Ground state of 22 particles with the inverse-cube repulsion 1/r³ on a cone

22 identical classical particles lie on the cone z = 4ρ, ρ ≤ 1 (ρ is the distance from the z axis). Each of the 231 pairs adds v = 1/r³, with r the straight-line distance. Enclose the lowest energy E₀ over all configurations.

Bounds, including the cost of any other n, are rounded outwards (lower ones down, upper ones up). Gaps come from the printed bounds.

The tangent in r² at r = 3.08 gives v ≥ 0.085563 − 0.0054118r² (rounded outwards). All points lie in a ball of squared radius 289/64, so Σ_pairs r² ≤ 2185.5625, and E₀ ≥ 7. A regular 22-gon at ρ = 1 has the distances 0.285, 0.563, 0.831, 1.081, 1.31, 1.511, 1.683, 1.819, 1.919, 1.98, 2. Unrounded, they give v = 43.37, 5.590, 1.744, 0.7910, 0.4451, 0.2896, 0.2100, 0.1661, 0.1415, 0.1289, 0.1250, so E₀ ≤ 1165.

The best of 600 numerical descents (point group C1), with its particles grouped by place on the meridian, and with distances and energies from the unrounded positions:
particles | ρ | z | azimuths φ (°) | nearest r | Σv within
1 | 0 | 0 | – | 0.695 | 0
1 | 0.168 | 0.674 | 243 | 0.694 | 0
1 | 0.297 | 1.188 | 65 | 0.694 | 0
2 | 0.41 to 0.43 | 1.63 to 1.71 | 173 304 | 0.76 to 0.77 | 2.230
1 | 0.544 | 2.178 | 68 | 0.848 | 0
3 | 0.6 to 0.64 | 2.39 to 2.56 | 151 242 339 | 0.83 to 0.87 | 3.259
5 | 0.77 to 0.81 | 3.1 to 3.24 | 47 113 198 271 339 | 0.83 to 0.88 | 7.670
8 | 1 | 4 | 0 44 89 135 179 224 269 314 | 0.75 to 0.76 | 22.469
Pairs between rows add 72.943. The total, verified and rounded up, gives E₀ ≤ 108.58.

Let K(x, x′) = Σ_m K_m(s, s′) cos m(φ − φ′), s being the place on the meridian. If each K_m is a positive semidefinite form in a few functions of s, then Σ_ij K, with i = j included, is a sum of squares. Subtracting it and sharing the one-body terms among the pairs gives E₀ ≥ 231 min [v − 2K(x, x′) + W(x) + W(x′)] with W = −K(x, x)/21. With functions adapted to the trial configuration above, a semidefinite program picks K at sampled positions, and the minimum is then bounded rigorously on small cells that cover all positions. Its dual, the relaxed optimum, is a pair distribution that no configuration need have. The table gives its (uncertified) particle count and mean z in zones cut midway between the rows above. Gaps are relative to 22a|v′(a)| = 149, with a = 0.762 the median nearest distance.
functions for m = 0, 1, … | relaxed optimum | lower bound | gap | seconds
6 3 1 | 2.21 at 0.04, 0.09 at 0.81, 1.49 at 1.15, 1.58 at 1.75, 0.47 at 2.01, 2.88 at 2.62, 1.84 at 2.97, 11.44 at 4 | 62.7 | 31% | 5.7
8 5 3 1 | 1.32 at 0.02, 0.72 at 0.8, 1.14 at 1.15, 1.38 at 1.71, 1.77 at 2.18, 0.34 at 2.49, 4.74 at 2.95, 10.59 at 4 | 85.6 | 15% | 8.4
11 8 5 4 2 1 | 1.02 at ≈0, 1.19 at 0.73, 1.06 at 1.34, 1.49 at 1.71, 1.06 at 2.13, 2.46 at 2.43, 4.89 at 3.12, 8.83 at 4 | 103.64 | 3.3% | 9.1
13 12 9 7 6 4 3 2 1 | 0.98 at ≈0, 1 at 0.67, 1.03 at 1.2, 1.79 at 1.66, 1.15 at 2.13, 2.82 at 2.45, 5.27 at 3.18, 7.96 at 4 | 107.37 | 0.81% | 29
13 12 12 11 10 8 6 5 3 2 1 1 | 0.98 at ≈0, 1 at 0.67, 1.03 at 1.21, 1.84 at 1.67, 1.41 at 2.18, 2.54 at 2.46, 5.23 at 3.18, 7.97 at 4 | 107.60 | 0.66% | 48

A harmonic costs nothing on a thin ring where its own sum vanishes. On the trial's largest row, the unrounded angles give Σ_ij cos m(φ − φ′) = 0.0004, 0.002, 0.01, 0.002, 0.03, 0.01, 0.02, 63.72, 0.04, 0.05, 0.15 for m = 1 to 11. Of the best kernel's gap of 0.98 (with shares from unrounded values), 14% is the trial's Σ_ij K, led by m = 1 (4%). Passing from sampled positions to whole cells loses 65%, and the rest is pairs above the minimum.

The number n of particles with z < 3.625 is 14 in the trial and 14.03 in the best kernel's relaxed optimum. Once n is fixed, pairs with two, one or no particles there can have separate minima. For n = 14 a new kernel gives 91 × 0.45716 + 112 × 0.46891 + 28 × 0.49092 ≥ 107.86. One more kernel is made for n = 0 to 13 together and one for n = 15 to 22 together (85 s in all), and each n takes the best bound from any kernel, the earlier ones included:
n | E, at least
0 to 11 | 116.08
12 | 112.77
13 | 109.64
14 | 107.86
15 | 109.07
16 | 111.13
17 to 22 | 113.02
Every ground state thus has n = 14, and any other n costs at least 0.49 more. In all, 107.86 ≤ E₀ ≤ 108.58, a gap of 0.48% against the tangent's 68%.